Foreseeing from small pieces where a 2-RDM bound needs help: 6 electrons in 6 orbitals of silylacetylene with its C2–C1–H4 angle at 95°

Silylacetylene (C₂H₄Si, SMILES C#C[SiH3], with its heavy atoms numbered from the left), with its C2–C1–H4 angle set to 95°. Its heavy atoms lie in the xy plane. Bond lengths in Å: C1–C2 1.20. We keep 6 electrons in 6 localized RHF/6-31G* orbitals, and freeze the other 24. Filled in the mean field: 1 = σ(C1–C2), 2 = σ′(C1–C2), 3 = πz(C1–C2). Empty: 4 = π*(C1–C2), 5 = πz*(C1–C2), 6 = σ*(C1–C2).

H = Σ h_pq E_pq + ½ Σ (pq|rs)(E_pq E_rs − δ_qr E_ps), where E_pq = a_p†a_q + b_p†b_q, and a and b annihilate up and down electrons. Our bounds are for this finite model, defined by these rounded integrals, with h_pq = h_qp, (pq|rs) = (qp|rs) = (rs|pq) and all others zero. Repulsion integrals under 10 were replaced by their mean field. All energies are in millihartree.
h11 = −3649, h22 = −2642, h33 = −2658, h44 = −2395, h55 = −2422, h66 = −2078, h12 = −140, h14 = −22, h16 = −68, h24 = 1, h26 = 108, h35 = −116, h46 = 120
(11|11) = 759, (11|22) = 471, (11|33) = 535, (11|44) = 531, (11|55) = 533, (11|66) = 697, (22|22) = 537, (22|33) = 394, (22|44) = 434, (22|55) = 465, (22|66) = 485, (33|33) = 479, (33|44) = 454, (33|55) = 475, (33|66) = 519, (44|44) = 535, (44|55) = 468, (44|66) = 539, (55|55) = 525, (55|66) = 545, (66|66) = 691
(12|12) = 47, (13|13) = 80, (14|14) = 33, (15|15) = 31, (16|16) = 129, (23|23) = 20, (24|24) = 94, (25|25) = 46, (26|26) = 32, (34|34) = 15, (35|35) = 126, (36|36) = 31, (45|45) = 19, (46|46) = 44, (56|56) = 46
(11|12) = 64, (11|14) = 19, (11|24) = −11, (11|26) = −47, (11|46) = 10, (22|14) = −20, (22|16) = 53, (22|24) = 75, (22|26) = 11, (22|35) = 81, (22|46) = 27, (33|12) = 38, (33|16) = −19, (33|24) = −27, (33|26) = −32, (33|35) = −27, (33|46) = 10, (44|12) = 39, (44|16) = −34, (44|24) = −38, (44|26) = −30, (44|35) = −37, (44|46) = 11, (55|12) = 17, (55|16) = 23, (55|24) = 13, (55|26) = −19, (55|35) = 28, (55|46) = 16, (66|12) = 48, (66|14) = 17, (66|26) = −35
(12|16) = −29, (12|24) = −44, (12|35) = −32, (12|46) = 25, (13|25) = −33, (13|56) = 54, (14|26) = 11, (14|46) = −17, (15|23) = −16, (15|25) = −15, (15|36) = 29, (16|24) = 62, (16|26) = 19, (16|35) = 95, (16|46) = 17, (23|25) = 18, (23|36) = −12, (23|45) = 12, (24|26) = 19, (24|35) = 71, (25|34) = 10, (25|56) = −24, (26|35) = 21, (35|46) = 15

We want to raise a lower bound on the energy E of the lowest singlet. In a large molecule, trying every condition would be too slow. Can small pieces of it, as in the method of increments, tell us which to add? The variational 2-RDM (two-electron reduced density matrix) lower bound, or bootstrap, is a semidefinite program. Its unknowns are the one- and two-body moments (expectation values), and it minimizes ⟨H⟩ under conditions that the true state meets. The moments that it finds, the minimizer, need not be those of any state. They can be taken real, and averaged over spin rotations and the changes of orbitals' signs that leave H unchanged. We start with the sum rules ⟨N⟩ = 6, ⟨E_pq N⟩ = 6⟨E_pq⟩ and ⟨S²⟩ = 0, and with ⟨O†O⟩ ≥ 0 for every O that removes two electrons (the P condition), adds two (Q) or moves one (G). At each step we try several further conditions, and keep the cheapest that gains at least two thirds as much as the best.

For orbital 1, say, α1 = a1†a1, β1 = b1†b1, α1′ = 1 − α1, n1 = E11, m1 = 2 − n1, S1 is its spin, and z1, s1 and d1 project on zero, single and double occupation. A configuration lists the number of electrons in each orbital. The upper bound comes from a truncated configuration-interaction (CI) trial state, here multireference CISD (up to two electrons moved from 222000 or 220020), at −10881.444. Its main configurations, with their weights rounded down, are 222000 94.4%, 220020 1.5%, 211110 1.3%, 202200 0.66%, 212100 0.64%, 121011 0.42%. We build several such states with the help of full CI, which is affordable here, and pick one with a small error. Full CI also guides the search, by showing how much is left to gain. Numbers are computed in floating point unless they are called proved. Proved bounds are rounded outwards. Unproved energies and gains can be off by 1 in their last digit, as we round them so that they add up. Working uses the printed numbers, an expectation value given without working uses the unrounded moments, and a 0 may be a small number rounded.

We group each empty orbital with the filled one with which it has the largest exchange integral (pq|pq), which gives {1,6}, {2,4} and {3,5}. A piece is a few of these groups, with the other orbitals frozen at their mean-field occupations. P, Q and G are exact for two electrons or two holes, so the error starts with pairs of groups. We compare them with the lowest singlet of each such piece that has two to four empty orbitals.
piece | filled orbitals | largest integral that excites both | gap
{1,2,4,6} | σ(C1–C2) and σ′(C1–C2) | (16|24) = 62 | 0.483
{1,3,5,6} | σ(C1–C2) and πz(C1–C2) | (16|35) = 95 | 0.563
{2,3,4,5} | σ′(C1–C2) and πz(C1–C2) | (24|35) = 71 | 2.165
If these errors simply added, the whole bound's would be 3.211.

Step 1. P, Q and G give −10888.137, which leaves a gap of 6.693. We show a few of the moments, rounded, in units of 10⁻⁴. We mostly pick ones that differ a lot from the trial state's, or that a test below depends on.
moment | meaning | trial state | minimizer
n4 | electrons in π*(C1–C2) | 375 | 515
m1n4 | holes in σ(C1–C2) times electrons in π*(C1–C2) | 31 | 124
m1n6 | holes in σ(C1–C2) times electrons in σ*(C1–C2) | 118 | 176
m2n4 | holes in σ′(C1–C2) times electrons in π*(C1–C2) | 503 | 807
m2n5 | holes in σ′(C1–C2) times electrons in πz*(C1–C2) | 243 | 428
E42² | a pair from σ′(C1–C2) to π*(C1–C2) | −1640 | −2184
E51E63 | electrons from σ(C1–C2) to πz*(C1–C2) and from πz(C1–C2) to σ*(C1–C2) | −1 | −247
Against the trial state, the minimizer changes the terms of H that move no electrons by +12.05. Among the others, it saves most on moving a pair from σ′(C1–C2) to π*(C1–C2) (−5.11), then two electrons from σ(C1–C2) and πz(C1–C2) to πz*(C1–C2) and σ*(C1–C2) (−3.46), then an electron from πz(C1–C2) to πz*(C1–C2) (−3.10).
With K = n4 + n5 + n6 electrons excited, ⟨K(K − 1)⟩/⟨K⟩ would be 1 for double excitations alone. It is 0.98 in the trial state and 1.49 in the minimizer, whose excitations come in larger bunches.

To find the numbered tests, we scan thousands of simple inequalities at the minimizer, and pick a few that it breaks, favouring short ones with a large estimated gain.

(1) An odd number of electrons in σ(C1–C2), π*(C1–C2) and σ*(C1–C2) leaves a net spin. With Y = m1 − n4 − n6 + 1 and T = S1 − S4 + S6, Y + 2Tz is odd, so its square is at least 1, and averaging over rotations gives 3Y² + 4T² ≥ 3.
⟨Y²⟩ = ⟨1 + 3 m1 − n4 − n6 + 2 z1 + 2 d4 + 2 d6 − 2 m1n4 − 2 m1n6 + 2 n4n6⟩ = 10000 + 3(121) − 515 − 120 + 2(32) + 2(148) + 2(31) − 2(124) − 2(176) + 2(76) = 9702
⟨T²⟩ = ⟨¾ s1 + ¾ s4 + ¾ s6 − 2 S1·S4 + 2 S1·S6 − 2 S4·S6⟩ = ¾(57) + ¾(219) + ¾(57) − 2(14) + 2(−30) − 2(3) ≈ 156
⟨3Y² + 4T² − 3⟩ = 3(9702) + 4(156) − 30000 = −270, which is impossible. The trial state gives 204.

Erdahl's T1 condition is ⟨O†O + OO†⟩ ≥ 0 for any sum O of products of three annihilators. The three-body terms cancel.
(2) This tests the amplitude for moving two electrons from σ′(C1–C2) and π*(C1–C2) to πz(C1–C2) and πz*(C1–C2) with the T1 operators u = a2b2a4, v = a2a3b5 and w = b2a3a5, writing (u,v) for ⟨u†v + vu†⟩.
(u,u) = ⟨α2β2α4 + α2′β2′α4′⟩ = ⟨½ n4 + z2 − ½ m2n4⟩ = ½(515) + 161 − ½(807) = 15
(v,v) = ⟨α2α3β5 + α2′α3′β5′⟩ = ⟨½ n5 + ¼ m2m3 − ¼ m2n5 − ¼ m3n5 + ⅓ S2·S3 − ⅓ S2·S5 − ⅓ S3·S5⟩ = ½(627) + ¼(345) − ¼(428) − ¼(998) + ⅓(−60) − ⅓(52) − ⅓(−120) ≈ 46
(w,w) = ⟨β2α3α5 + β2′α3′α5′⟩ = ⟨½ n5 + ¼ m2m3 − ¼ m2n5 − ¼ m3n5 − ⅓ S2·S3 − ⅓ S2·S5 + ⅓ S3·S5⟩ = ½(627) + ¼(345) − ¼(428) − ¼(998) − ⅓(−60) − ⅓(52) + ⅓(−120) ≈ 5.9
(u,v) = ⟨−a3†b5†b2a4⟩ = ⟨−⅙ E32E54 − ⅓ E52E34⟩ = −⅙(−95) − ⅓(−68) = 38.5
(u,w) = ⟨−a3†a5†a4a2⟩ = ⟨−⅙ E32E54 + ⅙ E52E34⟩ = −⅙(−95) + ⅙(−68) = 4.5
(v,w) = ⟨−a2†b5†b2a5⟩ = ⟨⅔ S2·S5⟩ = ⅔(52) ≈ 35
For O = u − v + w, (O,O) = 15 + 46 + 5.9 − 2(38.5) + 2(4.5) − 2(35) ≈ −71, which is impossible. The trial state gives 48.

T2 is like T1, but for products of a creator followed by two annihilators. Braces limit O to some orbitals. Doublet or quartet limits O to that spin. We can ask that a few orbitals have a positive reduced density matrix, with only the electron numbers and spins that the other orbitals can complete. Its higher moments are new unknowns, shared with any other condition on those orbitals.
A condition's cost is its number of Lagrange multipliers: one for an equation or inequality, and r(r + 1)/2 for each spin block with r rows, which makes 2034 for P, Q and G. Its gain is the rise in the bound when we add it and solve again. Its gain in its piece is defined in the same way, for the piece made of its own orbitals, with the conditions kept so far that lie there.
condition | cost | gain in its piece | gain
T1 on {1,2,4,6} | 220 | 0.443 | 0.423
quartet T2 on {1,2,4,6} | 300 | 0.443 | 0.294
quartet T2 on {1,3,5,6} | 300 | 0.473 | 0.358
quartet T2 on {2,3,4,5} | 300 | 1.449 | 0.952
density matrix of {1,3,5,6} | 860 | 0.563 | 0.937
density matrix of {2,3,4,5} | 860 | 2.165 | 1.220
We keep quartet T2 on {2,3,4,5}, and the gap falls to 5.741.

Step 2.
moment | meaning | trial state | minimizer
m2 | holes in σ′(C1–C2) | 408 | 511
n4 | electrons in π*(C1–C2) | 375 | 481
m1n6 | holes in σ(C1–C2) times electrons in σ*(C1–C2) | 118 | 178
S3·S6 | spin correlation of πz(C1–C2) and σ*(C1–C2) | 10 | 21
E42² | a pair from σ′(C1–C2) to π*(C1–C2) | −1640 | −1970
⟨K(K − 1)⟩/⟨K⟩ is 1.26, against 0.98 in the trial state.

The negative eigenvalues of the whole T1 matrix, over spin orbitals, add up to −761 in those units, with most weight on products of the orbitals 136 (9%), 236 (8%), 145 (8%) and 245 (7%). Those of T2 add up to −3362, led by 5†16 (4%), 2†14 (3%), 1†23 (3%) and 2†15 (3%).

(3) The spin of πz(C1–C2) can couple to σ*(C1–C2) only while that holds one electron, and S3·S6 is −¾ in a singlet and ¼ in a triplet. So S3·S6 ≤ ¼ s6.
⟨¼ s6 − S3·S6⟩ = ¼(63) − 21 = −5.25, which is impossible. The trial state gives 6.1.

(4) This tests the amplitude for moving a pair from σ(C1–C2) to σ′(C1–C2) with the T1 operators u = a1b1a6 and v = a2b2a6.
(u,u) = ⟨α1β1α6 + α1′β1′α6′⟩ = ⟨½ n6 + z1 − ½ m1n6⟩ = ½(120) + 32 − ½(178) = 3
(v,v) = ⟨α2β2α6 + α2′β2′α6′⟩ = ⟨½ n6 + z2 − ½ m2n6⟩ = ½(120) + 132 − ½(87) = 148.5
(u,v) = ⟨a2†b2†b1a1⟩ = ⟨½ E21²⟩ = ½(76) = 38
For O = 4u − v, (O,O) = 16(3) + 148.5 − 8(38) = −107.5, which is impossible. The trial state gives 84.

T2′ extends T2 by letting each of its two squares add its own single annihilators, on any of the same orbitals, to O.
condition | cost | gain in its piece | gain
T1 on {1,2,4,6} | 220 | 0.443 | 0.466
quartet T2 on {1,3,5,6} | 300 | 0.473 | 0.187
density matrix of {1,2,4,6} | 860 | 0.483 | 1.494
density matrix of {1,3,5,6} | 860 | 0.563 | 0.851
density matrix of {2,3,4,5} | 860 | 0.716 | 0.268
T2′ on {2,3,4,5} | 2928 | 0.615 | 0.140
We keep the density matrix of {1,2,4,6}, and the gap falls to 4.247.

Step 3.
moment | meaning | trial state | minimizer
m2 | holes in σ′(C1–C2) | 408 | 498
n4 | electrons in π*(C1–C2) | 375 | 475
z1 | σ(C1–C2) empty | 18 | 26
S1·S5 | spin correlation of σ(C1–C2) and πz*(C1–C2) | 11 | 20
E42² | a pair from σ′(C1–C2) to π*(C1–C2) | −1640 | −1918
⟨K(K − 1)⟩/⟨K⟩ is 1.14, against 0.98 in the trial state.

(5) The spin of πz*(C1–C2) can couple to σ(C1–C2) only while that holds one electron. So S1·S5 ≤ ¼ s1.
⟨¼ s1 − S1·S5⟩ = ¼(66) − 20 = −3.5, which is impossible. The trial state gives 5.7.

condition | cost | gain in its piece | gain
T1 on {1,3,5,6} | 220 | 0.473 | 0.011
T1 on {2,3,4,5} | 220 | 0.000 | 0.022
quartet T2 on {1,3,5,6} | 300 | 0.473 | 0.005
density matrix of {1,3,5,6} | 860 | 0.563 | 0.627
T2′ on {1,2,4,6} | 2928 | 0.000 | 0.000
T2′ on {2,3,4,5} | 2928 | 0.615 | 0.182
The last addition has cut the gain of quartet T2 on {1,3,5,6} from 0.187 to 0.005. We keep the density matrix of {1,3,5,6}, and the gap falls to 3.620.

Step 4. The unit is now 10⁻⁵.
moment | meaning | trial state | minimizer
m2 | holes in σ′(C1–C2) | 4079 | 4883
n4 | electrons in π*(C1–C2) | 3745 | 4632
m2n4 | holes in σ′(C1–C2) times electrons in π*(C1–C2) | 5027 | 6504
m3n5 | holes in πz(C1–C2) times electrons in πz*(C1–C2) | 8322 | 9125
E42² | a pair from σ′(C1–C2) to π*(C1–C2) | −16398 | −19079
Against the trial state, the minimizer changes the terms of H that move no electrons by +8.94. Among the others, it saves most on moving a pair from σ′(C1–C2) to π*(C1–C2) (−2.52), then two electrons from σ′(C1–C2) and πz(C1–C2) to π*(C1–C2) and πz*(C1–C2) (−2.10), then an electron from πz(C1–C2) to πz*(C1–C2) (−2.07).

The negative eigenvalues of T1 add up to −2143, led by 245 (12%), 235 (7%), 335 (7%) and 355 (6%). Those of T2 add up to −11200, led by 3†24 (5%), 2†35 (5%), 3†25 (5%) and 5†35 (4%).

(6) This tests the amplitude for moving two electrons from σ′(C1–C2) and π*(C1–C2) to πz(C1–C2) and πz*(C1–C2) with the T1 operators u = a3a5a6 and v = a2a4a6.
(u,u) = ⟨α3α5α6 + α3′α5′α6′⟩ = ⟨½ m3 − ¼ m3n5 − ¼ m3n6 + ¼ n5n6 + ⅓ S3·S5 + ⅓ S3·S6 + ⅓ S5·S6⟩ = ½(5779) − ¼(9125) − ¼(719) + ¼(645) + ⅓(−1344) + ⅓(126) + ⅓(−269) ≈ 94
(v,v) = ⟨α2α4α6 + α2′α4′α6′⟩ = ⟨½ m2 − ¼ m2n4 − ¼ m2n6 + ¼ n4n6 + ⅓ S2·S4 + ⅓ S2·S6 + ⅓ S4·S6⟩ = ½(4883) − ¼(6504) − ¼(421) + ¼(336) + ⅓(−1596) + ⅓(37) + ⅓(−101) ≈ 241
(u,v) = ⟨a3†a5†a4a2⟩ = ⟨⅙ E32E54 − ⅙ E52E34⟩ = ⅙(−1352) − ⅙(−339) ≈ −169
For O = 3u + 2v, (O,O) = 9(94) + 4(241) + 12(−169) = −218, which is impossible. The trial state gives 59.

condition | cost | gain in its piece | gain
quartet T2 on {1,2,4,6} | 300 | 0.000 | 0.000
T2′ on {1,3,5,6} | 2928 | 0.000 | 0.000
T2′ on {2,3,4,5} | 2928 | 0.615 | 0.239
We keep T2′ on {2,3,4,5}, and the gap falls to 3.381.

Step 5. The unit is now 10⁻⁴.
moment | meaning | trial state | minimizer
m2 | holes in σ′(C1–C2) | 408 | 485
n4 | electrons in π*(C1–C2) | 375 | 457
m2n4 | holes in σ′(C1–C2) times electrons in π*(C1–C2) | 503 | 640
E42² | a pair from σ′(C1–C2) to π*(C1–C2) | −1640 | −1894
E42E53 | electrons from σ′(C1–C2) to π*(C1–C2) and from πz(C1–C2) to πz*(C1–C2) | −2145 | −2279

condition | cost | gain in its piece | gain
T1 on {2,3,4,5} | 220 | 0.000 | 0.000
quartet T2 on {1,2,4,6} | 300 | 0.000 | 0.000
quartet T2 on {1,3,5,6} | 300 | 0.000 | 0.000
density matrix of {2,3,4,5} | 860 | 0.101 | 0.259
T2′ on {1,2,4,6} | 2928 | 0.000 | 0.000
We keep the density matrix of {2,3,4,5}, and the gap falls to 3.122.

In one more step we solve with 5 conditions, but find none that narrows the gap, so we stop.

At three of the five steps, a condition with the largest gain in its piece also gained most in the whole. These five additions cost 5808. Leaving out each addition in turn would lose 0.000, 1.468, 0.780, 0.000 and 0.259. So T2′ on {2,3,4,5}, for one, could now be dropped. For comparison, P, Q and G would leave 3.219 with all of T1 at a cost of 2695, or 1.710 with all of T2′ at a cost of 30201.

For the conditions that we kept, the Lagrange multipliers write H as a constant plus terms with nonnegative expectation values (a sum-of-squares certificate, too long to print). Rounding them and the trial state, checking in exact arithmetic and rounding the result outwards proves −10884.567 ≤ E ≤ −10881.444.
Evaluating the certificate in the trial state shows where the remaining gap is, rounded so as to add up: 0.116 in P, 0.341 in Q, 1.976 in G, 0.144 in the density matrix of {1,2,4,6}, 0.281 in the density matrix of {1,3,5,6} and 0.264 in the density matrix of {2,3,4,5}. The other conditions have under 0.001 each. Full CI gives −10882.896, so 1.452 of the gap is the trial state's own error.